Ising model on the checkerboard lattice, with J₁, J₂, J₂′, W and h

The infinite checkerboard lattice consists of the integer points (x, y) with x + y odd, with metric R² = x² + y². Only symmetries that also keep the grid of points with x and y both even count. Each site has a spin σ = ±1, and H = Σ J σᵢσⱼ + Σ W σᵢσⱼσₖ − Σ h σᵢ, counting each pair once, with couplings labelled by symmetry class. W acts on every image of the right triangle (−1,0), (1,0), (0,1) (2 per site).

class | R² | example | pairs per site
1 | 2 | (1,0) to (0,1) | 2
2 | 4 | (−1,0) to (1,0) | 1
2′ | 4 | (0,1) to (2,1) | 1

Bound the ground-state energy per site, E₀, for (J₁, J₂, J₂′, W, h) = (3, 1, −2, 1, 11), (4, −2, 2, −1, 14), (3, 2, 2, −1, 1), (12, −9, 13, 6, 25) and (20, 4, 17, −7, 19).

With spatial averages M = ⟨σ⟩, C = ⟨σᵢσⱼ⟩ and T = ⟨σᵢσⱼσₖ⟩, the energy per site is E = 2J₁C₁ + J₂C₂ + J₂′C₂′ + 2WT − hM. An inequality that holds in every state of a small cluster can be averaged over all the cluster's symmetry images. That makes it a linear constraint on these moments in any configuration, periodic or not. Below, a, b, c, … are the values on a cluster's sites, in order, and brackets give the classes of their pairs. Each step adds a constraint that the last optimum violates, and minimizes E again. The steps were picked from a wider search, with the final certificate known.

For (3, 1, −2, 1, 11), E = −11M + 6C₁ + C₂ − 2C₂′ + 2T. Term by term, E ≥ −22 at the moments (M, C₁, C₂, C₂′, T) = (1, −1, −1, 1, −1).
On the pair a (1,0), b (0,1) [in class 1], L₁ = ⟨(1−a)(1−b)⟩ = 1 − 2M + C₁ ≥ 0. It was −2 at the last optimum; now linear programming gives E ≥ −11 at (0, −1, −1, 1, −1).
On the right triangle a (−1,0), b (1,0), c (0,1) [ac, bc in class 1; ab in 2], ⟨(a+b+c)²⟩ = 3 + 4C₁ + 2C₂ ≥ 1, as the sum is odd, so L₂ = 1 + 2C₁ + C₂ ≥ 0. It was −2; now E ≥ −21/2 at (1/2, 0, −1, 1, −1).
On (−1,0), (1,0) [in class 2], L₃ = ⟨(1−a)(1−b)⟩ = 1 − 2M + C₂ ≥ 0. It was −1; now E ≥ −10 at (1/3, −1/3, −1/3, 1, −1).
On the square a (0,−1), b (−1,0), c (1,0), d (0,1) [ab, ac, bd, cd in 1; ad, bc in 2], ⟨(a+b+c+d−1)²⟩ = 5 − 8M + 8C₁ + 4C₂ ≥ 1, so L₄ = 1 − 2M + 2C₁ + C₂ ≥ 0. It was −2/3; now E ≥ −19/2 at (1/2, 0, 0, 1, −1).
On (−1,0), (1,0), (0,1) [ab in class 2; abc in T], ⟨(1−a)(1+b)(1−c) + (1+a)(1−b)(1−c)⟩ = 2 − 2M − 2C₂ + 2T, so L₅ = 1 − M − C₂ + T ≥ 0. It was −1/2; now E ≥ −17/2 at (1/2, 0, 0, 1, −1/2).
The certificate is E + 17/2 = (3/2)L₁ + (3/4)L₃ + (9/4)L₄ + 2L₅ + 2(1 − C₂′), in which no term is negative. From above, a search of periodic cells suggests σ = −1 only where y ≡ 1 mod 4 (4-site cell). Per cell 4 of 8, 2 of 4 and 0 of 4 pairs are antiparallel, which matches the optimum, so E₀ = −17/2.
Relative to the ordering energy (a uniformly random configuration’s energy minus this one’s), 17/2, the gap went 159%, 29%, 24%, 18%, 12%, 0, and dropping one constraint reopens it to 18% (L₁), 18% (L₃), 18% (L₄) or 12% (L₅). For general couplings the multipliers are (h − 2J₂ − 6W)/2 on L₁, (2J₂ + 2W + h − 4J₁)/4 on L₃, (4J₁ + 2J₂ + 6W − h)/4 on L₄, 2W on L₅ and −J₂′ on (1 − C₂′). Varying h alone, the proof holds for 8 ≤ h ≤ 20. Below 8 the structure is beaten by σ = −1 only where x ≡ 1 mod 2 (2-site cell), with moments (0, −1, 1, 1, 0). Above 20 it is beaten by σ = +1 everywhere, with moments (1, 1, 1, 1, 1).

For (4, −2, 2, −1, 14), E = −14M + 8C₁ − 2C₂ + 2C₂′ − 2T. With L₁ to L₅, E ≥ −14 at (0, −1, 1, −1, 1).
On (1,0), (0,1), (2,1) [ab, ac in 1; bc in 2′], (a+b+c)² ≥ 1 gives L₆ = 1 + 2C₁ + C₂′ ≥ 0. It was −2; now E ≥ −13 at (1/2, 0, 1, −1, 1).
On (0,1), (2,1) [in class 2′], L₇ = ⟨(1−a)(1−b)⟩ = 1 − 2M + C₂′ ≥ 0. It was −1; now E ≥ −12 at (1/3, −1/3, 1, −1/3, 1).
On the sites of L₅, ⟨(1−a)(1+b)(1+c) + (1+a)(1−b)(1+c)⟩ = 2 + 2M − 2C₂ − 2T, so L₈ = 1 + M − C₂ − T ≥ 0. It was −2/3; now E ≥ −32/3 at (1/3, −1/3, 1, −1/3, 1/3).
On the square a (1,0), b (0,1), c (2,1), d (1,2) [ab, ac, bd, cd in 1; ad, bc in 2′], ⟨(a+b+c+d−1)²⟩ = 5 − 8M + 8C₁ + 4C₂′ ≥ 1, so L₉ = 1 − 2M + 2C₁ + C₂′ ≥ 0. It was −2/3; now E ≥ −10 at (1/2, 0, 1, 0, 1/2).
The certificate is E + 10 = 6L₁ + L₇ + 2L₈ + L₉. Take σ = −1 only where y ≡ 0 mod 4 (4-site cell). Per cell 4 of 8, 0 of 4 and 2 of 4 pairs are antiparallel, which matches the optimum, so E₀ = −10.
Relative to the ordering energy, 10, the gap went 40%, 30%, 20%, 6.7%, 0, and dropping one constraint reopens it to 60% (L₁), 20% (L₇), 10% (L₈) or 6.7% (L₉). For general couplings the multipliers are (h − 2J₂′ − 2W)/2 on L₁, (2J₂′ + h − 4J₁ − 2W)/4 on L₇, −2W on L₈, (4J₁ + 2J₂′ + 2W − h)/4 on L₉ and 2W − J₂ on (1 − C₂). Varying J₂ alone, the proof holds for J₂ ≤ −2.

For (3, 2, 2, −1, 1), E = −M + 6C₁ + 2C₂ + 2C₂′ − 2T. With L₁ to L₉, E ≥ −6 at (0, 0, −1, −1, 1).
On (−1,0), (1,0), (0,1) [ac, bc in 1; ab in 2; abc in T], L₁₀ = ⟨(1−a)(1−b)(1−c)⟩ = 1 − 3M + 2C₁ + C₂ − T ≥ 0. It was −1; now E ≥ −17/3 at (−1/3, 0, −1, −1, 1).
On the sites of L₁₀, L₁₁ = ⟨(1+a)(1+b)(1−c)⟩ = 1 + M − 2C₁ + C₂ − T ≥ 0. It was −4/3; now E ≥ −5 at (−1/3, −1/3, −1/3, −1/3, 1).
On the sites of L₉, ⟨(a+b+c+d+1)²⟩ = 5 + 8M + 8C₁ + 4C₂′ ≥ 1, so L₁₂ = 1 + 2M + 2C₁ + C₂′ ≥ 0. It was −2/3; now E ≥ −4 at (0, 0, −1, −1, 0).
The certificate is E + 4 = (13/8)L₁₀ + (3/8)L₁₁ + (7/4)L₁₂ + (1/4)(1 + C₂′). Take σ = −1 only where x + y ≡ 1 mod 4 (4-site √2×√2 cell). Per cell 4 of 8, 4 of 4 and 4 of 4 pairs are antiparallel, which matches the optimum, so E₀ = −4.
Relative to the ordering energy, 4, the gap went 50%, 42%, 25%, 0, and dropping one constraint reopens it to 38% (L₁₀), 15% (L₁₁) or 25% (L₁₂). The simpler choice of σ = −1 only where x ≡ 1 mod 2 (2-site cell) has moments (0, −1, 1, 1, 0), so the certificate's nonzero terms are L₁₁ = 4 and 1 + C₂′ = 2, and it lies (3/8)·4 + (1/4)·2 = 2 above the lower bound.

For (12, −9, 13, 6, 25), E = −25M + 24C₁ − 9C₂ + 13C₂′ + 12T. With L₁ to L₁₂, E ≥ −25 at (0, 0, 0, −1, −1).
On the square a (0,−1), b (−1,0), c (1,0), d (0,1), add these lines, whose means follow the arrows:
  a + b + c + d → 4M
  2(ab + ac + bd + cd) → 8C₁
  2(ad + bc) → 4C₂
  3(abc + abd + acd + bcd) → 12T
Over 2⁴ states the least sum is −4, so L₁₃ = 1 + M + 2C₁ + C₂ + 3T ≥ 0. It was −2; now E ≥ −47/2 at (0, 0, 1/2, −1, −1/2).
The certificate is E + 47/2 = (39/4)L₅ + (77/8)L₉ + (13/8)L₁₂ + (3/4)L₁₃ + (7/4)(1 + C₂′). Take σ = −1 only where 2x + y ≡ 0, 1, 3, 4 mod 8 (8-site cell). Per cell 8 of 16, 2 of 8 and 8 of 8 pairs are antiparallel, which matches the optimum, so E₀ = −47/2.
Relative to the ordering energy, 47/2, the gap went 6.4%, 0, and dropping one constraint reopens it to 34% (L₅), 18% (L₉) or 6.4% (L₁₃). Dropping just L₁₂ costs nothing. As C₂ = 1/2 − (3/4)L₅ + (1/8)L₉ − (3/8)L₁₂ + (1/4)L₁₃ + (1/4)(1 + C₂′), any configuration within ε of E₀ has 1/2 − (3/13)ε ≤ C₂ ≤ 1/2 + (1/3)ε.

For (20, 4, 17, −7, 19), E = −19M + 40C₁ + 4C₂ + 17C₂′ − 14T. With L₁ to L₁₃, E ≥ −31 at (0, 0, 0, −1, 1).
On the sites of L₁₃, add:
  −(a + b + c + d) → −4M
  2(ab + ac + bd + cd) → 8C₁
  2(ad + bc) → 4C₂
  −3(abc + abd + acd + bcd) → −12T
Over 2⁴ states the least sum is −4, so L₁₄ = 1 − M + 2C₁ + C₂ − 3T ≥ 0. It was −2; now E ≥ −22 at (0, 0, 1/2, −1, 1/2).
The certificate is E + 22 = (19/2)L₆ + (3/2)L₇ + (1/2)L₈ + 6L₉ + (9/2)L₁₄. Take σ = −1 only where 2x + y ≡ 0, 1, 4, 7 mod 8 (8-site cell). Per cell 8 of 16, 2 of 8 and 8 of 8 pairs are antiparallel, which matches the optimum, so E₀ = −22.
Relative to the ordering energy, 22, the gap went 41%, 0, and dropping one constraint reopens it to 1.5% (L₈), 18% (L₉) or 41% (L₁₄). Dropping just L₆ or L₇ costs nothing. For general couplings the multipliers are (J₂ + 2J₂′ − h)/2 on L₆, (J₂ + 4J₂′ − 4J₁ − 2W)/4 on L₇, (−3J₂ − 2W)/4 on L₈, (4J₁ − 3J₂ − 4J₂′ + 2W + 2h)/4 on L₉ and (J₂ − 2W)/4 on L₁₄. Varying h alone, the proof holds for 7 ≤ h ≤ 38. Above 38 the structure is beaten by σ = −1 only where y ≡ 0 mod 4 (4-site cell), with moments (1/2, 0, 1, 0, 1/2).

The searches whose results were kept took 0.5 s.